Choosing moments to bound the energy of a six-site cluster with nine bonds in the Hubbard model

The six sites have one orbital each, and the nine bonds are 1–2–3–4, 5–6, 1–3, 1–4, 1–5, 1–6 and 2–4. The Hamiltonian is H = −t Σ hᵢⱼ + U Σ nᵢ↑nᵢ↓, where hᵢⱼ = Σσ (c†ᵢσ cⱼσ + h.c.) hops along a bond. Here t = 1 and U = 2, so energies are in units of t.

E₀ is the lowest energy of this finite lattice model with six electrons. Which of 10 families of constraints raise a lower bound on it most cheaply?

Bounds are rounded outwards (lower ones down, upper ones up), and in the table of candidates, shares between 1.5% and 2% are rounded down. Unless stated otherwise, gaps and percentages come from the printed numbers.

The one-electron levels are −3.262, −1.340, 1 (three times) and 1.602, so six free electrons leave an open shell, with two in the three orbitals at 1, at a total of −7.20. With the interaction, the best determinant found, with Sᶻ = 1, gives E₀ ≤ −4.75998, and a Lanczos vector of spin 1 over 400 determinants gives E₀ ≤ −4.95458. Their difference, 0.19460, serves as the correlation energy.

A ground state makes the matrix ⟨A†B⟩ positive semidefinite for A, B in any list of operators, and has ⟨A†(Σnᵢ − 6)⟩ = 0, so the least ⟨H⟩ under these conditions is a lower bound. The first list has 1, cᵢσ, nᵢ, nᵢ↑nᵢ↓, cᵢ↑cᵢ↓, the spins Sᵢ and their adjoints. Averaging over spin rotations and the 12 permutations of the sites that preserve H leaves 39 unknown moments, and the bound is −7.00001. No state has the optimal moments found. They make site 1 empty, single and double with probabilities p₀ = 0.000, p₁ = 1.000 and p₂ = 0.000, for which Cauchy–Schwarz limits √(⟨h₁₂⟩² + ⟨h₁₃⟩² + ⟨h₁₄⟩² + ⟨h₁₅⟩² + ⟨h₁₆⟩²) to √(8p₁)(√p₀ + √p₂) = 0.00, yet they have √(0.667² + 0.667² + 0.667² + 1.000² + 1.000²) = 1.83.

At site 2 the equations of motion are
  [c₂↑, H] = −c₁↑ − c₃↑ − c₄↑ + 2n₂↓c₂↑,
  [n₂↓c₂↑, H] = 2n₂↓c₂↑ − (n₂↓c₁↑ − S⁻₂c₁↓ + c†₁↓c₂↑c₂↓) − (n₂↓c₃↑ − S⁻₂c₃↓ + c†₃↓c₂↑c₂↓) − (n₂↓c₄↑ − S⁻₂c₄↓ + c†₄↓c₂↑c₂↓).
They suggest some of these 10 candidates, each taken together with adjoints, spin-rotated images and i ↔ j:
- Hubbard operators: nᵢ↓cᵢ↑ on the 6 sites
- bond hops: c†ᵢσ cⱼσ′ on the 9 bonds
- spin-dressed electrons: Sᶻᵢcⱼ↑ + S⁻ᵢcⱼ↓ on the 9 bonds
- charge-dressed electrons: nᵢcⱼ↑ on the 9 bonds
- pair-dressed holes: c†ⱼ↓cᵢ↑cᵢ↓ on the 9 bonds
- spin-3/2 operators: S⁺ᵢcⱼ↓ on the 9 bonds
- spin twists: Sᵢ×Sⱼ on the 9 bonds
- distant spin dressings: Sᶻᵢcₖ↑ + S⁻ᵢcₖ↓ on the 6 pairs i, k two bonds apart
- two-site density matrices: ρ ⪰ 0 on the 9 bonds
- three-site density matrices: ρ ⪰ 0 on the 11 connected triples

Each round tries every candidate left. The table gives the share of the remaining gap that it closes, and in brackets the moments that it adds. Of those that close at least 2% and a third of the round's largest share, the best per added moment is kept. A row ends when its family is kept. We stop after six rounds. Figures for sets whose bounds aren't printed use unrounded values.

candidate | round 1 | round 2 | round 3 | round 4 | round 5 | round 6
Hubbard operators | 58% (13)
bond hops | 79% (48) | 60% (42) | 49% (42) | 20% (29) | 1.8% (21) | 10% (15)
spin-dressed electrons | 0% (48) | 83% (44) | 74% (44)
charge-dressed electrons | 49% (46) | 34% (42) | 11% (42) | 44% (51)
pair-dressed holes | 28% (41) | 14% (48) | 13% (48) | 41% (55) | 48% (64)
spin-3/2 operators | 0% (44) | 0% (36) | 5% (36) | 3% (5) | 3% (5) | 1% (5)
spin twists | 0% (6) | 0% (6) | 1.8% (6) | 0% (6) | 0% (6) | 0% (6)
distant spin dressings | 0% (18) | 1.8% (21) | 3% (21) | 21% (31) | 23% (37) | 26% (42)
two-site density matrices | 36% (10) | 44% (0)
three-site density matrices | 70% (185) | 77% (172) | 59% (172) | 68% (139) | 67% (112) | 78% (83)

round | added | moments | largest block | seconds for the kept set | E₀ ≥ | gap/correlation energy
1 | Hubbard operators | 52 | 8 | 0.04 | −5.81059 | 440%
2 | two-site density matrices | 52 | 8 | 0.07 | −5.43494 | 247%
3 | spin-dressed electrons | 96 | 18 | 0.1 | −5.08169 | 65%
4 | charge-dressed electrons | 147 | 27 | 0.1 | −5.02554 | 36%
5 | pair-dressed holes | 211 | 37 | 0.2 | −4.99147 | 19%
6 | three-site density matrices | 294 | 37 | 0.3 | −4.96285 | 4.2%

The spin-dressed electrons work together with the Hubbard operators: they raise the bound by under 0.001 in round 1, but by 0.712 in round 2. Once the spin-dressed electrons are in, the gain from bond hops falls from 0.236 to 0.026. Leaving one family out of the final set multiplies its gap by 23 (Hubbard operators), 1.00 (two-site density matrices), 14 (spin-dressed electrons), 2.8 (charge-dressed electrons), 2.8 (pair-dressed holes) and 4.5 (three-site density matrices).

Here are some uncertified moments of the optima found, beside the symmetry-averaged trial state's. Some spin correlations are left out.

moment | round 1 | round 2 | round 6 | trial state
⟨n₁⟩ | 0.877 | 0.887 | 0.760 | 0.749
⟨n₂⟩ | 1.010 | 1.030 | 1.168 | 1.193
⟨n₅⟩ | 1.047 | 1.012 | 0.867 | 0.836
⟨n₁↑n₁↓⟩ | 0.100 | 0.101 | 0.112 | 0.111
⟨n₂↑n₂↓⟩ | 0.079 | 0.118 | 0.208 | 0.221
⟨n₅↑n₅↓⟩ | 0.125 | 0.133 | 0.118 | 0.108
⟨h₁₂⟩ | 0.647 | 0.665 | 0.793 | 0.810
⟨h₁₅⟩ | 0.940 | 0.933 | 0.903 | 0.889
⟨h₂₃⟩ | 0.699 | 0.643 | 0.417 | 0.386
⟨h₅₆⟩ | 1.069 | 1.085 | 1.469 | 1.569
⟨S₁·S₂⟩ | – | – | −0.093 | −0.096
⟨S₁·S₅⟩ | – | – | −0.093 | −0.085
⟨S₂·S₃⟩ | – | – | 0.102 | 0.130
⟨S₅·S₆⟩ | – | – | −0.319 | −0.356

With the multipliers checked in interval arithmetic, the families kept give −4.96285 ≤ E₀ ≤ −4.95458. For other values of U, here is the bracket with the first list and Hubbard operators, and the share of it that one more family closes.

U | −8 | −2 | 1 | 4 | 8 | 16
E₀ ≤ | −26.545 | −11.441 | −6.014 | −3.393 | −2.043 | −1.094
E₀ ≥ | −27.423 | −11.884 | −6.446 | −4.783 | −3.399 | −2.047
bond hops | 47% | 74% | 67% | 55% | 60% | 61%
spin-dressed electrons | 37% | 60% | 87% | 81% | 90% | 94%
charge-dressed electrons | 86% | 84% | 41% | 28% | 25% | 20%
pair-dressed holes | 37% | 38% | 16% | 13% | 12% | 8%
spin-3/2 operators | 0% | 0% | 0% | 0% | 0% | 0%
spin twists | 0% | 0% | 0% | 0% | 0% | 0%
distant spin dressings | 0.1% | 1% | 1% | 2% | 3% | 3%
two-site density matrices | 52% | 62% | 50% | 40% | 46% | 51%
three-site density matrices | 80% | 83% | 84% | 71% | 78% | 82%